Onsager's lower bound for Md⁵⁶⁺

Md⁵⁶⁺ (rhodium-like mendelevium) has 45 electrons and a fixed nucleus, with H = Σᵢ(−½∇ᵢ² − 101/rᵢ) + W (continuum, nonrelativistic, atomic units), where W sums 1/rᵢⱼ over 990 pairs. Bound its lowest energy E by replacing W with a one-electron potential.

Bounds are rounded outwards (lower ones down, upper ones up). Gaps and percentages come from the printed numbers.

The Hartree–Fock determinant [Kr] 4d⁹ ²D gives E ≤ −29723. Its repulsion, 5711, is a spherical Hartree energy of 6093 less X = 382 for exchange and self-interaction. Dropping W leaves hydrogenic shells with 2, 8, 18 and 17 electrons, so E ≥ −101²(2/2 + 8/8 + 18/18 + 17/32) ≥ −36023.

Smear each electron into a unit cloud ∝ exp(−|x − xᵢ|²/s²). By Newton's theorem two clouds repel by at most 1/rᵢⱼ, and the 45 clouds minus any screening charge σ have positive Coulomb energy, a square that we drop. If σ is a sum of Gaussians with charges q and radii a,

W ≥ Σᵢu(rᵢ) − D,  u(r) = Σq erf(r/√(a² + s²))/r − 1/(√(2π)s),  D = ΣΣqq′/√(π(a² + a′²)).

The electrons are now independent, so E is at least the sum of the 45 lowest levels of −½∇² − 101/r + u, less D. One Gaussian, with q = 38.7, a = 0.11 and s = 0.035, makes u = 38.7 erf(r/√0.013325)/r − 1/(0.035√(2π)) and D = 38.7²/(0.11√(2π)) ≤ 5431.75. Sturm counts bound the levels from below, per electron: 1s² −4736.35, 2s² −942.87, 2p⁶ −933.64, 3s² −325.03, 3p⁶ −314.64, 3d¹⁰ −290.75, 4s² −168.19, 4p⁶ −163.22, 4d⁹ −152.78, so E ≥ −25096.40 − 5431.75 ≥ −30529.

Mean radii run from 0.015 to 0.30, so let each electron take, at each r, the allowed s that makes u largest. Each row refits the parameters (the first four rows start from the later ones), and its gap is measured from −29723.

Gaussians in σ | total charge | allowed widths | E ≥ | gap | gap/X | seconds
1 | 38.7 | 0.035 | −30529 | 806 | 2.11 | 0.6
3 | 45 | 0.031 | −30346 | 623 | 1.63 | 0.6
4 | 44.9 | 0.02, 0.055 | −30176 | 453 | 1.19 | 0.6
4 | 45.2 | 0.016, 0.034, 0.079 | −30129 | 406 | 1.06 | 0.4
1 | 37.2 | all | −30367 | 644 | 1.69 | 0.3
2 | 43.6 | all | −30112 | 389 | 1.02 | 0.4
3 | 44.8 | all | −30087 | 364 | 0.953 | 1
4 | 44.8 | all | −30085 | 362 | 0.948 | 2

Of the first row's gap, more Gaussians alone remove 23%, free widths alone 20%, and both 55%.

With the single width 0.031, (q, a) = (4.7, 0.038), (16.3, 0.087), (24, 0.23) gives D ≤ 5700.98 and, per electron, the lower bounds 1s² −4695.91, 2s² −929.16, 2p⁶ −914.04, 3s² −322.32, 3p⁶ −312.17, 3d¹⁰ −289.71, 4s² −156.57, 4p⁶ −151.58, 4d⁹ −141.47, so E ≥ −24644.99 − 5700.98 ≥ −30346.

The last row's (q, a) = (1.6, 0.014), (5.5, 0.039), (15.4, 0.095), (22.3, 0.24) gives D ≤ 5902.72 (the unrounded sum of self-energies near 72.9, 309, 996, 827 and cross terms near 240, 290, 167, 931, 569, 1501). At a few radii, with one term for each Gaussian and the smeared electron's self-energy last, adding the terms as rounded:

r | best s | u(r) | screened charge 101 − ru
0.01 | 0.010 | 94 + 151 + 181 + 105 − 40 = 491 | 96.1
0.02 | 0.013 | 69 + 140 + 179 + 104 − 31 = 461 | 91.8
0.05 | 0.022 | 31.8 + 97.4 + 163.7 + 102.9 − 18.1 = 377.7 | 82.1
0.1 | 0.035 | 16.0 + 54.6 + 129.0 + 98.2 − 11.4 = 286.4 | 72.4
0.2 | 0.065 | 8.0 + 27.5 + 75.9 + 83.0 − 6.1 = 188.3 | 63.3
0.5 | 0.18 | 3.20 + 11.00 + 30.78 + 43.78 − 2.22 = 86.54 | 57.7

Its lowest levels, beside those of the bare nucleus:

subshell | electrons | −101²/2n² | level ≥ | running sum
1s | 2 | −5101 | −4624.69 | −9249.38
2s | 2 | −1275 | −914.74 | −11078.86
2p | 6 | −1275 | −893.11 | −16437.52
3s | 2 | −567 | −318.04 | −17073.60
3p | 6 | −567 | −307.35 | −18917.70
3d | 10 | −567 | −287.16 | −21789.30
4s | 2 | −319 | −150.15 | −22089.60
4p | 6 | −319 | −145.06 | −22959.96
4d | 9 | −319 | −135.72 | −24181.44

So E ≥ −24181.44 − 5902.72 ≥ −30085, and the gap of 362 is 1.2% of the upper bound's size and 6.3% of the repulsion. Deleting each Gaussian in turn, without refitting, costs 66, 339, 1101 and 856.

Evaluating each step in the determinant splits the gap (uncertified):

source | first row | last row
smearing | 363.8 | 159.3
square: clouds about their spherical mean | 263.4 | 199.5
square: that mean minus σ | 165.6 | 0.4
the rest: orbital relaxation, mesh and rounding | 13.2 | 2.8

The hole energy, u minus the potential of σ, stands in for exchange. Per electron:

orbital | ⟨r⟩ | s there | exchange | hole energy | ratio
1s | 0.015 | 0.012 | −35.7 | −54.6 | 1.5
2s | 0.062 | 0.025 | −15.0 | −26.0 | 1.7
2p | 0.053 | 0.023 | −15.0 | −28.9 | 1.9
3s | 0.15 | 0.050 | −7.43 | −13.6 | 1.8
3p | 0.14 | 0.047 | −7.29 | −14.4 | 2.0
3d | 0.12 | 0.041 | −7.16 | −15.4 | 2.2
4s | 0.30 | 0.097 | −3.92 | −7.37 | 1.9
4p | 0.29 | 0.094 | −3.71 | −7.59 | 2.0
4d | 0.28 | 0.091 | −3.36 | −7.81 | 2.3

Summed over the determinant's electrons, hole energies overshoot exchange by 38, 105, 137 and 70 in shells n = 1, 2, 3 and 4. The gap is 2.7 times the 4d orbital's binding energy, 133.